An expectation value from energy bounds for a quadratic potential with a 1/r⁴ core in three dimensions

A particle in three dimensions has H = −∇² + V with V = 9r² + 9/r⁴ (ħ²/2m = 1). E₀ is its lowest energy. Enclose ⟨r²⟩₀, the average in the eigenstate of energy E₀.

Bounds are rounded outwards (lower ones down, upper ones up). Gaps and percentages come from the rounded numbers as printed.

The ground state has no node, so work among radial states. Here ∇²ψ = ψ″ + 2ψ′/r, with weight r².

If H + λO ≥ e, then E₀ + λ⟨O⟩₀ ≥ e. With an upper bound on E₀, each sign of λ bounds ⟨O⟩₀ from one side. Here O = r². Take ψ = φ = r¹⁰ e^(−9r), so that ψ′/φ = 10/r − 9. Averaging over the normalized φ², ⟨rⁿ⁺¹⟩/⟨rⁿ⟩ = (n + 23)/18, so ⟨1/r⁴⟩ = 4374/7315, ⟨1/r²⟩ = 54/77, ⟨1/r⟩ = 9/11 and ⟨r²⟩ = 46/27. Then
  kinetic = ⟨81 − 180/r + 100/r²⟩ = 81 − 1620/11 + 5400/77 = 27/7
  potential = ⟨9r² + 9/r⁴⟩ = 46/3 + 39366/7315 = 454588/21945
and E₀ ≤ 27/7 + 454588/21945 < 24.573. That decimal is used below.

For real W(r), integrating ‖ψ′ + Wψ‖² by parts gives H = A†A + U, with A = d/dr + W and U = V + div W − W², where div W = W′ + 2W/r (it is enough to treat ψ that vanish near r = 0). As A†A ≥ 0, H ≥ inf U, and a number lies under U if the difference can be written with no negative term.

With λ = 2, V becomes 11r² + 9/r⁴. For W = 17/2 − 73/(8r),
  div W = 17/r − 73/(8r²) and W² = 289/4 − 1241/(8r) + 5329/(64r²)
  U = 11r² − 289/4 + 1377/(8r) − 5913/(64r²) + 9/r⁴
  r⁴(U − 217/8) = 11r⁶ − 795r⁴/8 + 1377r³/8 − 5913r²/64 + 9 = (r − 3/4)²[r(r − 5/4)²(11r + 44) + 12(r − 217/192)² + 30599/224256] + (729/18688)(r − 25/9)² ≥ 0
so H + 2O ≥ 217/8 = 27.125. Hence ⟨O⟩₀ ≥ (217/8 − 24.573)/2 = 319/250 = 1.276.

With λ = −2, V becomes 7r² + 9/r⁴. For W = 15/2 − 69/(8r),
  div W = 15/r − 69/(8r²) and W² = 225/4 − 1035/(8r) + 4761/(64r²)
  U = 7r² − 225/4 + 1155/(8r) − 5313/(64r²) + 9/r⁴
  r⁴(U − 329/16) = 7r⁶ − 1229r⁴/16 + 1155r³/8 − 5313r²/64 + 9 = (r − 3/4)²[r(r − 17/12)²(7r + 91/3) + (331/48)(r − 29/20)² + 193r/2160 + 5071/268800] + (8649/17920)(r − 163/124)² ≥ 0
so H − 2O ≥ 329/16 > 20.562. Hence ⟨O⟩₀ ≤ (329/16 − 24.573)/(−2) = 8021/4000 < 2.006.

So 1.276 ≤ ⟨r²⟩₀ ≤ 2.006, a gap of 105% of the observable's standard deviation (0.695). Numerically (uncertified) ⟨r²⟩₀ ≈ 1.6758. On the same scale the lower bound misses it by 58%, and the upper by 48%.